A Bose mixture of 10 + 2 particles with masses 1 and 3

In the 3D continuum (ħ = 1), 10 bosons A of mass 1 and 2 bosons B of mass 3 attract through −g/r, with g = 3 for AA, 2 for BB and 1 for AB. Bound the lowest energy E at zero total momentum.

Final and intermediate bounds are rounded outwards (lower ones down, upper ones up). Gaps come from the printed bounds.

1. Sharing the kinetic energy. Give like pairs k = (pᵢ − pⱼ)/2, and unlike ones, with i in A, k = xpᵢ − ypⱼ, where x + y = 1. Each k is conjugate to its pair's separation, so if the kinetic energy is Σ ak², H is a sum of hydrogen atoms, each at least −g²/(4a). Let S and S′ be each species' sum of p², and ±Q its total momentum. Then Σ k² is (10S − Q²)/4 over AA, (2S′ − Q²)/4 over BB, and 2x²S + 10y²S′ + 2xyQ² over AB. Matching the kinetic energy fixes the three a. The best x below comes from a scan.
x = 3/4: (1/8)(10S − Q²)/4 + (1/8)(2S′ − Q²)/4 + (1/6)(9S/8 + 5S′/8 + 3Q²/8) = S/2 + S′/6,
so E ≥ −(45·3²/(1/8) + 2²/(1/8) + 20·1²/(1/6))/4 = −848.
x = 5/8: (1/6)(10S − Q²)/4 + (1/30)(2S′ − Q²)/4 + (8/75)(25S/32 + 45S′/32 + 15Q²/32) = S/2 + S′/6,
so E ≥ −(45·3²/(1/6) + 2²/(1/30) + 20·1²/(8/75))/4 = −5475/8 ≥ −684.4.

2. Local energy. For ψ > 0, E is at least the least Hψ/ψ (Barta). Take a product of e^(−cr) over pairs, with c = μg and μ the reduced mass. Every 1/r cancels, each pair leaves −c²/(2μ), and each angle leaves −w cos θ, with w the product of the corner's two c over its mass. Maximize each triangle's three angles together. With unit vectors eᵢ along the opposite sides, taken round the triangle, Σ wᵢ cos θᵢ = w₁w₂w₃(Σ 1/wᵢ² − |Σ eᵢ/wᵢ|²)/2. Drop the square, unless one 1/w outweighs the other two: then the maximum is on a line, the two larger w less the smallest. Here c = 3/2 for AA, 3 for BB and 3/4 for AB, and the pairs leave −45·(9/4) − 3 − 20·(3/8) = −447/4.
120 triangles AAA: w = 9/4, 9/4, 9/4 give at most 3·(9/4)/2 = 3.375
90 triangles AAB: w = 9/8, 9/8, 3/16 give at most 9/8 + 9/8 − 3/16 ≤ 2.063
Ten triangles ABB: w = 9/16, 3/4, 3/4 give at most ((3/4)·(3/4)/(9/16) + (3/4)·(9/16)/(3/4) + (3/4)·(9/16)/(3/4))/2 ≤ 1.063
So E ≥ −447/4 − 120·3.375 − 90·2.063 − 10·1.063 ≥ −713.1.

3. Product states. Any state bounds E from above, by −V²/(4T) after the best dilation, where V is its attraction and T its kinetic energy less the centre of mass's. N particles of mass m add N(1/m − 1/16)⟨p²⟩/2 to T. Clouds from e^(−ar) and e^(−br) have ⟨1/r₁₂⟩ = ab(a² + 3ab + b²)/(a + b)³, which is 5a/8 at a = b. For e^(−ar²/2) and e^(−br²/2) it's 2√(ab/(π(a + b))). T is 75/16 of an A's ⟨p²⟩ plus 13/48 of a B's.
With A in e^(−5r) and B in e^(−6r), T = (75/16)·25 + (13/48)·36 = 2031/16 and V = 135·5·5/8 + 2·5·6/8 + 20·5·6·(5² + 3·5·6 + 6²)/11³ ≥ 497.44. So E ≤ −497.44²/(4·(2031/16)) ≤ −487.3.
With A in e^(−3r²/2) and B in e^(−2r²), T = 1.5·((75/16)·3 + (13/48)·4) = 727/32 and V = (2/√π)(135·√(3/2) + 2·√2 + 20·√(12/7)) ≥ 219.30. So E ≤ −219.30²/(4·(727/32)) ≤ −529.2.

Result: −684.4 ≤ E ≤ −529.2. Relative to the trial state's total binding, 529.2, the gaps are 60.2% (shared kinetic energy at x = 3/4), 29.3% (shared kinetic energy at x = 5/8) and 34.8% (local energy). Alone, each species' energy is at least −N²(N − 1)mg²/16 (Hall–Post), or −2025/4 − 3 in all, so mixing gains at least 19.9.

Second case. 10 bosons A of mass 1 and 2 bosons B of mass 3 attract through −g/r, with g = 1 for AA, 1 for BB and 4 for AB.

1. Sharing the kinetic energy.
x = 3/4: (1/8)(10S − Q²)/4 + (1/8)(2S′ − Q²)/4 + (1/6)(9S/8 + 5S′/8 + 3Q²/8) = S/2 + S′/6,
so E ≥ −(45·1²/(1/8) + 1²/(1/8) + 20·4²/(1/6))/4 = −572.
x = 0.82: (437/5547)(10S − Q²)/4 + (1039/5547)(2S′ − Q²)/4 + (1250/5547)(1.3448S + 0.324S′ + 0.2952Q²) = S/2 + S′/6,
so E ≥ −(45·1²/(437/5547) + 1²/(1039/5547) + 20·4²/(1250/5547))/4 ≥ −499.2.

2. Local energy. Here c = 1/2 for AA, 3/2 for BB and 3 for AB, and the pairs leave −45·(1/4) − 3/4 − 20·6 = −132.
120 triangles AAA: w = 1/4, 1/4, 1/4 give at most 3·(1/4)/2 = 0.375
90 triangles AAB: w = 3/2, 3/2, 3 give at most (3·(3/2)/(3/2) + 3·(3/2)/(3/2) + (3/2)·(3/2)/3)/2 = 3.375
Ten triangles ABB: w = 9, 3/2, 3/2 give at most (9·(3/2)/(3/2) + 9·(3/2)/(3/2) + (3/2)·(3/2)/9)/2 = 9.125
So E ≥ −132 − 120·0.375 − 90·3.375 − 10·9.125 = −572.

3. Product states. T is 75/16 of an A's ⟨p²⟩ plus 13/48 of a B's.
With A in e^(−r) and B in e^(−2r), T = 75/16 + (13/48)·4 = 277/48 and V = 45·5·1/8 + 5·2/8 + 80·2·(1² + 3·2 + 2²)/3³ ≥ 94.560. So E ≤ −94.560²/(4·(277/48)) ≤ −387.3.
With A in e^(−r²) and B in e^(−7r²/2), T = 1.5·((75/16)·2 + (13/48)·7) = 541/32 and V = (2/√π)(45·√1 + √(7/2) + 80·√(14/9)) ≥ 165.47. So E ≤ −165.47²/(4·(541/32)) ≤ −404.8.

Result: −499.2 ≤ E ≤ −404.8. Relative to the trial state's total binding, 404.8, the gaps are 41.3% (shared kinetic energy at x = 3/4), 23.3% (shared kinetic energy at x = 0.82) and 41.3% (local energy). Alone, each species' energy is at least −N²(N − 1)mg²/16 (Hall–Post), or −225/4 − 3/4 in all, so mixing gains at least 347.8.

Third case. 10 bosons A of mass 1 and 2 bosons B of mass 3 attract through −g/r, with g = 1 for AA, 3 for BB and 1 for AB.

1. Sharing the kinetic energy.
x = 3/4: (1/8)(10S − Q²)/4 + (1/8)(2S′ − Q²)/4 + (1/6)(9S/8 + 5S′/8 + 3Q²/8) = S/2 + S′/6,
so E ≥ −(45·1²/(1/8) + 3²/(1/8) + 20·1²/(1/6))/4 = −138.
x = 0.73: (2179/16224)(10S − Q²)/4 + (1763/16224)(2S′ − Q²)/4 + (625/4056)(1.0658S + 0.729S′ + 0.3942Q²) = S/2 + S′/6,
so E ≥ −(45·1²/(2179/16224) + 3²/(1763/16224) + 20·1²/(625/4056))/4 ≥ −137.0.

2. Local energy. Here c = 1/2 for AA, 9/2 for BB and 3/4 for AB, and the pairs leave −45·(1/4) − 27/4 − 20·(3/8) = −51/2.
120 triangles AAA: w = 1/4, 1/4, 1/4 give at most 3·(1/4)/2 = 0.375
90 triangles AAB: w = 3/8, 3/8, 3/16 give at most 3/8 + 3/8 − 3/16 = 0.5625
Ten triangles ABB: w = 9/16, 9/8, 9/8 give at most 9/8 + 9/8 − 9/16 ≤ 1.688
So E ≥ −51/2 − 120·0.375 − 90·0.5625 − 10·1.688 ≥ −138.1.

3. Product states. T is 75/16 of an A's ⟨p²⟩ plus 13/48 of a B's.
With A in e^(−7r) and B in e^(−13r), T = (75/16)·49 + (13/48)·169 = 6611/24 and V = 45·5·7/8 + 3·5·13/8 + 20·7·13·(7² + 3·7·13 + 13²)/20³ ≥ 332.95. So E ≤ −332.95²/(4·(6611/24)) ≤ −100.6.
With A in e^(−r²/2) and B in e^(−3r²/2), T = 1.5·(75/16 + (13/48)·3) = 33/4 and V = (2/√π)(45·√(1/2) + 3·√(3/2) + 20·√(3/4)) ≥ 59.594. So E ≤ −59.594²/(4·(33/4)) ≤ −107.6.

Result: −137.0 ≤ E ≤ −107.6. Relative to the trial state's total binding, 107.6, the gaps are 28.3% (shared kinetic energy at x = 3/4), 27.3% (shared kinetic energy at x = 0.73) and 28.3% (local energy). Alone, each species' energy is at least −N²(N − 1)mg²/16 (Hall–Post), or −225/4 − 27/4 in all, so mixing gains at least 44.6.